The best order of 9 unequal line charges on a ring

9 classical particles move on a circle of radius 1: 3 of kind A (charge q = 2), 4 of kind B (charge q = 4), 1 of kind C (charge q = 6) and 1 of kind D (charge q = 9). A pair at chord distance r adds −qq′ ln r. Find the order in the ground state, and enclose its energy E₀.

Bounds, including the cost of other orders, are rounded outwards (lower ones down, upper ones up), and the closest rival's energy down and its slack up. Percentages come from the printed bounds.

Clusters first. Each pair is best off diametrically opposite, which gives AA 3 × (−2.7726), AB 12 × (−5.5452), AC 3 × (−8.3178), AD 3 × (−12.4766), BB 6 × (−11.0904), BC 4 × (−16.6355), BD 4 × (−24.9533), CD 1 × (−37.4299). So E₀ ≥ −407.58. The sum of a triple's three such pair energies has the minimum (certified as below) AAA −6.592 (×1), AAB −11.229 (×12), AAC −16.152 (×3), AAD −23.796 (×3), ABB −17.995 (×18), ABC −25.202 (×12), ABD −36.441 (×12), ACD −49.707 (×3), BBB −26.367 (×4), BBC −35.436 (×6), BBD −49.763 (×6), BCD −64.091 (×4). Each pair lies in 7 triples, and dividing the total by 7 gives E₀ ≥ −335.28. The 126 clusters of 4, divided by 21, give −288.82. The 126 clusters of 5, divided by 35, give −255.57.

In a fixed cyclic order a pair's angle θ stays between 0 and 2π, and with r = 2 sin(θ/2) its energy has a second derivative of at least (1/4)qq′. Under shifts δ with Σqδ = 0, the pairs' Taylor terms ½ × (1/4)qq′(δ − δ′)² add up to (37/8)Σqδ², as Σq = 37. So trial angles with net torques G (per radian) bound their whole order by E ≥ E_trial − Σ (2/37)G²/q. Take ABACBBBAD at 0, 31.7, 62.9, 101.3, 149.2, 189.2, 229.1, 260.9, 310.5 degrees. For each later particle, a row gives the distance, the pair energy and the torque on that particle, each calculated from the angles.
A₁ | 0.546, 4.83758, 14.089 | 1.044, −0.17035, 3.27 | 1.547, −5.23251, 4.92 | 1.928, −5.25266, 1.102 | 1.994, −5.51937, −0.322 | 1.819, −4.78717, −1.827 | 1.522, −1.67996, −1.705 | 0.837, 3.19589, −19.523
B₂ | 0.538, 4.96156, 14.326 | 1.141, −3.1747, 17.266 | 1.71, −8.58224, 4.855 | 1.962, −10.77993, 1.591 | 1.977, −10.90519, −1.224 | 1.818, −4.78397, −1.831 | 1.302, −9.48797, −21.001
A₃ | 0.658, 5.02747, 17.23 | 1.368, −2.50575, 4.267 | 1.784, −4.63259, 2.025 | 1.986, −5.48703, 0.484 | 1.975, −2.72304, −0.317 | 1.662, −9.14405, −6.025
C₄ | 0.812, 5.00171, 27.016 | 1.388, −7.86978, 12.448 | 1.796, −14.05422, 5.879 | 1.968, −8.1266, 1.08 | 1.935, −35.65747, −7.033
B₅ | 0.684, 6.07582, 21.98 | 1.284, −4.00265, 9.551 | 1.655, −4.03109, 2.713 | 1.973, −24.47181, 2.964
B₆ | 0.682, 6.11423, 22.04 | 1.171, −1.26512, 5.536 | 1.743, −20.00774, 10.122
B₇ | 0.548, 4.81303, 14.042 | 1.304, −9.56115, 20.927
A₈ | 0.839, 3.16186, 19.478
particle | G | slack
A₁ | −0.004 | 4.3×10⁻⁷
B₂ | 0.107 | 0.00015
A₃ | −0.068 | 0.00012
C₄ | 0.026 | 6.1×10⁻⁶
B₅ | 0.032 | 1.4×10⁻⁵
B₆ | 0.024 | 7.8×10⁻⁶
B₇ | −0.066 | 5.9×10⁻⁵
A₈ | 0.04 | 4.3×10⁻⁵
D₉ | −0.091 | 5.0×10⁻⁵
The rows' pair energies sum to −14.60855 − 42.75244 − 19.46499 − 60.70636 − 26.42973 − 15.15863 − 4.74812 + 3.16186. The minimum for ABACBBBAD is therefore in [−180.70742, −180.70695].

trial for ABACBBBAD | lower | upper | gap/(Σ_pairs qq′)
equal spacing | −189 | −177 | 2.0%
equilibrium rounded to 5° | −181.5 | −180.4 | 0.19%
equilibrium rounded to 1° | −180.723 | −180.698 | 0.0043%
equilibrium rounded to 0.1° | −180.70742 | −180.70695 | 8.0×10⁻⁵%
Here Σ_pairs qq′ = 588. Measured from the final upper bound, the cluster bounds leave 39%, 26%, 18% and 13%.

The closest rival, ABBACBBAD, taken at 0, 31.8, 71.5, 102.5, 140.8, 188.8, 228.9, 260.9, 310.5, has the torques 0.014, 0.0496, −0.029, −0.0357, 0.0891, −0.042, 0.1198, −0.0552, −0.1106, so it can't go below its energy less its slack, −180.70365 − 0.00053 = −180.70418. Certifying all 140 orders (up to rotation and reflection) at their equilibria, in interval arithmetic, took 0.3 s. The table has the lowest 14 and the highest two.
rank | order | spacings, each to the nearest degree | E, at least
1 | ABACBBBAD | 32, 31, 38, 48, 40, 40, 32, 50, 50 | −180.707079
2 | ABBACBBAD | 32, 40, 31, 38, 48, 40, 32, 50, 50 | −180.70381
3 | ABBBACBAD | 32, 40, 40, 31, 38, 48, 32, 50, 50 | −180.6902
4 | AACBBBBAD | 23, 39, 48, 40, 40, 40, 32, 50, 49 | −180.6826
5 | ABBBBACAD | 32, 40, 40, 39, 31, 38, 40, 50, 50 | −180.6689
6 | ABABCBBAD | 32, 31, 31, 48, 48, 40, 32, 50, 49 | −180.6579
7 | AABCBBBAD | 23, 31, 48, 48, 40, 40, 32, 50, 49 | −180.6512
8 | AABBCBBAD | 23, 31, 40, 48, 48, 40, 32, 50, 49 | −180.6454
9 | ABBABCBAD | 32, 40, 30, 31, 48, 48, 32, 50, 50 | −180.6382
10 | ABABBCBAD | 32, 31, 30, 40, 48, 48, 32, 50, 49 | −180.6356
11 | AABBBCBAD | 23, 30, 39, 40, 48, 48, 32, 50, 49 | −180.6301
12 | ABBBACABD | 32, 40, 39, 31, 38, 39, 32, 60, 50 | −180.6227
13 | ABBACABBD | 32, 40, 31, 38, 38, 31, 40, 60, 50 | −180.6205
14 | ABACABBBD | 32, 31, 38, 38, 31, 40, 41, 60, 50 | −180.6194
139 | AAABBBDCB | 21, 21, 30, 39, 40, 60, 69, 48, 30 | −180.010
140 | AAABBCDBB | 21, 21, 30, 40, 49, 69, 60, 40, 30 | −179.999
The first equilibrium's energy is at most −180.707078. So −180.707079 ≤ E₀ ≤ −180.707078, and the ground state is ABACBBBAD. Any inequivalent order costs at least 0.0032 more, about 0.00054% of Σ_pairs qq′.